One hole at infinite repulsion on a graph of eight sites and eight bonds

Seven electrons, at most one to a site, move with the hopping T for each spin, whose one-particle matrix is also called T. For this Hamiltonian H, enclose the lowest eigenvalue E₀, and compare it with the fully polarized states, for
  (a) T = (c₁†c₂ + c₁†c₃ + c₂†c₄ + c₃†c₅ + c₄†c₆ + c₅†c₆ + 3c₆†c₇ + 3c₇†c₈ + h.c.)
  (b) T = (c₁†c₂ + c₁†c₃ + 2c₂†c₄ + c₃†c₅ + c₄†c₆ + c₅†c₆ + 2c₆†c₇ + c₇†c₈ + h.c.)
  (c) T = (2c₁†c₂ + 2c₁†c₃ + c₂†c₄ + c₃†c₅ + c₄†c₆ + c₅†c₆ + c₆†c₇ + c₇†c₈ + h.c.)
  (d) T = (c₁†c₂ + c₁†c₃ + c₂†c₄ + c₃†c₅ + c₄†c₆ + c₅†c₆ + c₆†c₇ + c₇†c₈ + h.c.)

Bounds are rounded outwards (lower ones down, upper ones up). Percentages come from the rounded numbers as printed.

(a) Split a state by the hole's site. Each hop maps one part unitarily onto another, so by Cauchy–Schwarz the energy is at least that of one particle whose amplitudes are the parts' norms, with every hopping negative (Nagaoka). For a positive vector, the least ratio of image to vector bounds that matrix from below. The negative hoppings map (1, 2, 2, 4, 4, 15, 19, 13) to (−4, −5, −5, −17, −17, −65, −84, −57), so E₀ ≥ −84/19 ≥ −4.4211.

Among polarized electrons the hole moves with −T. Here −T already has only negative hoppings, so a polarized state is a ground state. The amplitudes (0, 0, 0, 1, 1, 5, 6, 4) go to (0, −1, −1, −5, −5, −20, −27, −18), and ⟨H⟩ = −344/79 ≤ −4.3544.

Hence −4.4211 ≤ E₀ ≤ −4.3544, a gap of 1.5% of the trial energy's depth below the spectrum's mean (at 0). Numerically (uncertified) E₀ ≈ −4.3732, so the lower bound has 72% of the slack.

(b) The negative hoppings map (9, 17, 7, 20, 11, 24, 19, 7) to (−24, −49, −20, −58, −31, −69, −55, −19), so E₀ ≥ −29/10 = −2.9.

Here −T already has only negative hoppings, so a polarized state is a ground state. The amplitudes (2, 4, 2, 5, 3, 6, 5, 2) go to (−6, −12, −5, −14, −8, −18, −14, −5), and ⟨H⟩ = −352/123 ≤ −2.8617.

Hence −2.9 ≤ E₀ ≤ −2.8617, a gap of 1.3% of the trial energy's depth below the spectrum's mean (at 0). Numerically E₀ ≈ −2.8693, so the lower bound has 80% of the slack.

(c) The negative hoppings map (17, 13, 13, 6, 6, 5, 2, 1) to (−52, −40, −40, −18, −18, −14, −6, −2), so E₀ ≥ −40/13 ≥ −3.0770.

Here −T already has only negative hoppings, so a polarized state is a ground state. The amplitudes (9, 7, 7, 3, 3, 2, 1, 0) go to (−28, −21, −21, −9, −9, −7, −2, −1), and ⟨H⟩ = −616/202 = −308/101 ≤ −3.0495.

Hence −3.0770 ≤ E₀ ≤ −3.0495, a gap of 0.90% of the trial energy's depth below the spectrum's mean (at 0). Numerically E₀ ≈ −3.0533, so the lower bound has 86% of the slack.

(d) The negative hoppings map (15, 16, 16, 19, 19, 25, 15, 7) to (−32, −34, −34, −41, −41, −53, −32, −15), so E₀ ≥ −41/19 ≥ −2.1579.

Here −T already has only negative hoppings, so a polarized state is a ground state. The amplitudes (4, 4, 4, 5, 5, 7, 4, 2) go to (−8, −9, −9, −11, −11, −14, −9, −4), and ⟨H⟩ = −356/167 ≤ −2.1317.

Hence −2.1579 ≤ E₀ ≤ −2.1317, a gap of 1.2% of the trial energy's depth below the spectrum's mean (at 0). Numerically E₀ ≈ −2.1358, so the lower bound has 84% of the slack.